A conformal image of the disc, of degree 11 and with twofold symmetry

The region is the image of |z| < 1 under f = z + z³/3 + z⁵/5 + z⁷/7 + z⁹/36 + z¹¹/44. Bound the lowest eigenvalue λ of the continuum −∇² with a hard wall.

Bounds are rounded outwards (lower ones down, upper ones up). Gaps and percentages come from the printed bounds.

Here f′ = 1 + z² + z⁴ + z⁶ + z⁸/4 + z¹⁰/4. As (1 − z²)f′ = 1 − 3z⁸/4 − z¹²/4 has a positive real part, f is close-to-convex and so one-to-one (Kaplan). Pulled back to the disc, with z = r exp(iθ), the problem is −∇²ψ = λ|f′|²ψ. The area is π(1 + 1/3 + 1/5 + 1/7 + 1/144 + 1/176) ≤ 1.68882π, so with j = 2.4048255…, Faber–Krahn gives λ ≥ j²/1.68882 ≥ 3.424. The trial state 1 − r² gives λ ≤ 1/(1/6 + 1/60 + 1/210 + 1/504 + 1/15840 + 1/27456) ≤ 5.259. The torsion function solves −∇²w₁ = |f′|² term by term:

source | term of w₁ | ∫source×w₁/π
1 | (1 − r²)/4 | 0.158923
r⁴ | (1 − r⁶)/36 | 0.028819
r⁸ | (1 − r¹⁰)/100 | 0.012054
r¹² | (1 − r¹⁴)/196 | 0.006641
r¹⁶/16 | (1 − r¹⁸)/5184 | 0.000263
r²⁰/16 | (1 − r²²)/7744 | 0.000182
2r² × cos 2θ | (r² − r⁴)/6 × cos 2θ | 0.022963
2r⁶ × cos 2θ | (r² − r⁸)/30 × cos 2θ | 0.009756
2r¹⁰ × cos 2θ | (r² − r¹²)/70 × cos 2θ | 0.005422
r¹⁴/2 × cos 2θ | (r² − r¹⁶)/504 × cos 2θ | 0.000865
r¹⁸/8 × cos 2θ | (r² − r²⁰)/3168 × cos 2θ | 0.000150
2r⁴ × cos 4θ | (r⁴ − r⁶)/10 × cos 4θ | 0.005586
2r⁸ × cos 4θ | (r⁴ − r¹⁰)/42 × cos 4θ | 0.003087
r¹²/2 × cos 4θ | (r⁴ − r¹⁴)/360 × cos 4θ | 0.000490
r¹⁶/2 × cos 4θ | (r⁴ − r¹⁸)/616 × cos 4θ | 0.000339
2r⁶ × cos 6θ | (r⁶ − r⁸)/14 × cos 6θ | 0.001609
r¹⁰/2 × cos 6θ | (r⁶ − r¹²)/216 × cos 6θ | 0.000253
r¹⁴/2 × cos 6θ | (r⁶ − r¹⁶)/440 × cos 6θ | 0.000174
r⁸/2 × cos 8θ | (r⁸ − r¹⁰)/72 × cos 8θ | 0.000065
r¹²/2 × cos 8θ | (r⁸ − r¹⁴)/264 × cos 8θ | 0.000045
r¹⁰/2 × cos 10θ | (r¹⁰ − r¹²)/88 × cos 10θ | 0.000022

The last column adds up to m₁ ≤ 0.25771. The disc with the same torsional rigidity πm₁ has a lower level (Kohler-Jobin), so λ ≥ j²/√(8m₁) ≥ 4.0276. Iterate −∇²wₙ₊₁ = |f′|²wₙ exactly, with mₙ = ∫|f′|²wₙ/π and m₀ = area/π. Then wₙ has the energy m₂ₙ₋₁/m₂ₙ, an upper bound, and the variance m₂ₙ₋₂/m₂ₙ − (m₂ₙ₋₁/m₂ₙ)². From below, Payne–Rayner's (∫ψ)² ≥ (4π/λ)∫ψ² gives λ²ⁿ⁺¹ ≥ 4/m₂ₙ, and Temple can use λ₂ ≥ 6.84, twice Faber–Krahn's bound (Krahn–Szegő).

n | m₂ₙ₋₁ | m₂ₙ | variance | Payne–Rayner | Temple | upper | Temple's gap/upper | time so far
1 | 0.2577093 | 0.05199827 | 7.915 | 4.2529 | 0.754 | 4.9562 | 85% | 5 ms
2 | 0.01085170 | 0.002282716 | 0.18 | 4.4537 | 4.667 | 4.754 | 1.8% | 40 ms
3 | 0.0004814024 | 0.0001016180 | 0.021 | 4.5335 | 4.7273 | 4.73738 | 0.21% | 0.1 s

The best mixtures of the first two, three and four iterates put λ in [4.688, 4.743], [4.7327, 4.7346] and [4.734486, 4.734495]. Against the last upper bound, Faber–Krahn is 28% too low, and Kohler-Jobin 15%.